The saturation field of the symmetric periodic Anderson model on the two-leg ladder

Spin-½ electrons move on an infinite one-dimensional lattice with sites A and B in each cell. Each site i also has a second orbital, labelled i′. Each cell's bonds, with the far end's cell offset in brackets, are of two types:
  α (legs): A–A(1), B–B(1), with t = 1
  β (rungs): A–B, with t = 0.5
Each site has three bonds.

  H = −Σ_bonds t T_ij + Σ_sites [(U₂/2) q_i′² − v T_ii′],

with T_ij = Σ_σ (c†_iσ c_jσ + h.c.) and q_i = n_i − 1. Here U₂ = 6 and v = 0.5. There are n = 2 electrons per site, or 4 per cell. A field adds −ω times the total Sᶻ. What is the least ω = ω_c at which the state with all spins up is a ground state?

Bounds are rounded outwards (lower ones down, upper ones up), and Lanczos's values of Δ up. Percentages come from the printed bounds.

A lower bound on ω_c. The polarized state cannot hop, and is an eigenstate of H with energy 0 per site. If one flipped spin changes H by Δ, a dilute gas of them wins for ω < −Δ. Apply S⁻_A − S⁻_B, summed over the cells R with phase exp(ikR) at k = π. Lanczos's recursion from this state has the diagonal elements 0, 3/19, ≈0.51825, ≈0.55216, ≈1.2223 and squared couplings 9.5, 11953/1444, ≈9.7864, ≈8.3853. Numbers marked ≈ are rounded from exact fractions, which the later steps use. Two vectors give Δ = 3/38 − √(9/1444 + 9.5) ≤ −3.0042, and further ones −4.0246, −4.5529 and −4.7781.
A larger basis has every configuration, up to translation, that H reaches in a few steps from a flip within one site. With 152 of them, the lowest Δ is about −1.196 at k = 0, −2.113 at π/6, −3.022 at π/3, −3.805 at π/2, −4.408 at 2π/3, −4.787 at 5π/6 and −4.916 at π. At k = π the proved bounds are:
steps | configurations | ω_c is at least
1 | 26 | 3.1103
2 | 56 | 4.2210
3 | 88 | 4.6483
4 | 120 | 4.8269
6 | 184 | 4.9668
9 | 280 | 5.0334
12 | 376 | 5.0577
The flip can also fall apart. A hole at k = π changes H by at most −2.5450, and a distant down electron at k = 0 by at most −2.5450, so ω_c ≥ 5.09, which is better.

An upper bound. Spread the terms of one cell of H − ωSᶻ over equivalent places in a cluster operator h, or in several (I, II, …). The whole is then a positive sum of symmetric copies of these, so if all spins up is lowest in each, it is an exact ground state. The table has the least ω for which this was proved, with each type of term's total shared equally and with the shares optimized. In equal sharing, each of several clusters counts once for every symmetric copy that it has per cell. All sites are equivalent. Sites are named by position, so B1 is site B of cell 1.
row | sites | bonds | equal weights | optimized | excess over 5.09 | seconds
(a) | A0 A1; A0 B0 | 1α; 1β | 6.084 | 5.091 | 0.020% | 0.2
(b) | A0 B0 A1 | 1α 1β | 6.267 | 5.091 | 0.020% | 0.4
(c) | A0 B0 A1 B1 | 2α 2β | 5.091 | 5.091 | 0.020% | 7
(d) | A0 A1 B1 A2 | 2α 1β | 6.083 | 5.091 | 0.020% | 19

Row (a), with sites numbered from 1 as listed, has bonds α 12 in I and β 12 in II. At ω = 5.1, take
  h on I = −0.664(T_11′ + T_22′)/2 − 2 T_12 + 3.979(q_1′² + q_2′²)/2 − 8.133(Sᶻ_1 + Sᶻ_2)/2 − 6.788(Sᶻ_1′ + Sᶻ_2′)/2.
  h on II = −0.336(T_11′ + T_22′)/2 − 0.5 T_12 + 2.021(q_1′² + q_2′²)/2 − 2.067(Sᶻ_1 + Sᶻ_2)/2 − 3.412(Sᶻ_1′ + Sᶻ_2′)/2.
All spins up has −7.4605 and −2.7395. With Sᶻ lower by ½, 1, 3/2, … the lowest levels exceed that by about 0.003, 0.006, 3.22, 3.40, 6.55, 6.80, 10.86, 14.92 on I; 0.002, 0.003, 0.99, 1.69, 2.71, 3.40, 4.44, 5.48 on II. So ω_c ≤ 5.1. The table's 5.091 has a separate certificate, not shown, with less rounded coefficients.

Once optimized, all rows tie. Result: 5.09 ≤ ω_c ≤ 5.091. So no larger complex can lie more than 0.001 per flip below the best of the trial states. The upper bound comes from the separate certificate for row (a).